The best order of 5 unequal parallel dipoles in a linear harmonic trap

5 classical particles move on the x axis: 3 of kind A (moment q = 3, trap energy 0.5x²), 1 of kind B (moment q = 4, trap energy 0.5x²) and 1 of kind C (moment q = 6, trap energy 0.5x²). A pair at distance r adds qq′/r³. Find the order in the ground state, and enclose its energy E₀.

Bounds, including the cost of other orders, are rounded outwards (lower ones down, upper ones up), and the closest rival's energy down and its slack up. Percentages come from the printed bounds.

Clusters first. Write each trap energy as kx²/2. The k total 5, so Lagrange's identity bounds the trap energy below by Σ_pairs kk′r²/10, and each pair can be minimized alone.
pair | number | energy | best r | minimum
AA | 3 | (1/10)r² + 9/r³ | 2.667 | 1.1857
AB | 3 | (1/10)r² + 12/r³ | 2.825 | 1.3303
AC | 3 | (1/10)r² + 18/r³ | 3.064 | 1.5646
BC | 1 | (1/10)r² + 24/r³ | 3.245 | 1.7554
So E₀ ≥ 13.99. The sum of a triple's three such pair energies has the minimum (certified as below) AAA 4.697 (×1), AAB 4.999 (×3), AAC 5.485 (×3), BAC 5.813 (×3). Each pair lies in 3 triples, and dividing the total by 3 gives E₀ ≥ 17.86. The 5 clusters of 4, divided by 3, give 21.41.

In a fixed order each pair energy is convex in x′ − x, so it lies above its tangent at trial positions, a constant force 3qq′/r⁴. The particles then decouple. With G the net force on one from the others, minimizing kx²/2 − Gx gives E ≥ E_trial − Σ (kx − G)²/(2k) for that whole order. Take BAAAC at −3.46, −1.61, −0.04, 1.54, 3.57. For each later particle, a row gives the distance, the pair energy and the force on that particle.
B₁ | 1.85, 1.8952, 3.073 | 3.42, 0.3, 0.263 | 5, 0.096, 0.058 | 7.03, 0.0691, 0.029
A₂ | 1.57, 2.3256, 4.444 | 3.15, 0.2879, 0.274 | 5.18, 0.1295, 0.075
A₃ | 1.58, 2.2818, 4.332 | 3.61, 0.3826, 0.318
A₄ | 2.03, 2.1517, 3.18
particle | G | kx | slack
B₁ | −3.423 | −3.46 | 0.00068
A₂ | −1.72 | −1.61 | 0.0061
A₃ | 0.057 | −0.04 | 0.0047
A₄ | 1.484 | 1.54 | 0.0016
C₅ | 3.602 | 3.57 | 0.00051
The rows' pair energies sum to 2.3603 + 2.743 + 2.6644 + 2.1517, and the trap adds 14.8409. The minimum for BAAAC is therefore in [24.746, 24.761].

trial for BAAAC | lower | upper | gap/E₀
equal spacing 1.8 from −3.6, matched to the equilibrium | 11 | 26 | 61%
equilibrium rounded to 0.1 | 22.8 | 24.9 | 8.5%
equilibrium rounded to 0.01 | 24.746 | 24.761 | 0.061%
equilibrium rounded to 0.001 | 24.759887 | 24.759980 | 0.00038%
Measured from the final upper bound, the cluster bounds leave 43%, 28% and 14%.

The closest rival, ABAAC, taken at −3.5, −1.68, 0, 1.58, 3.61, has the unbalanced forces −0.023, 0.031, 0.049, −0.068, 0.001, so it can't go below its energy less its slack, 25.474 − 0.005 = 25.469. Certifying all 10 orders (up to reflection) at their equilibria, in interval arithmetic, took 0.01 s.
rank | order | spacings | E, at least
1 | BAAAC | 1.84, 1.58, 1.58, 2.03 | 24.759975
2 | ABAAC | 1.82, 1.68, 1.58, 2.03 | 25.474
3 | AAABC | 1.72, 1.57, 1.68, 2.15 | 25.572
4 | AABAC | 1.72, 1.67, 1.68, 2.03 | 25.702
5 | ACAAB | 1.98, 1.84, 1.57, 1.84 | 26.62
6 | AAACB | 1.71, 1.57, 1.84, 2.12 | 26.72
7 | AACAB | 1.71, 1.83, 1.83, 1.83 | 27.18
8 | ABACA | 1.81, 1.67, 1.84, 1.98 | 27.36
9 | AABCA | 1.71, 1.67, 1.95, 1.97 | 27.67
10 | AACBA | 1.70, 1.82, 1.95, 1.81 | 28.00
The first equilibrium's energy is at most 24.759976. So 24.759975 ≤ E₀ ≤ 24.759976, and the ground state is BAAAC. Any inequivalent order costs at least 0.71 more, about 2.9% of E₀.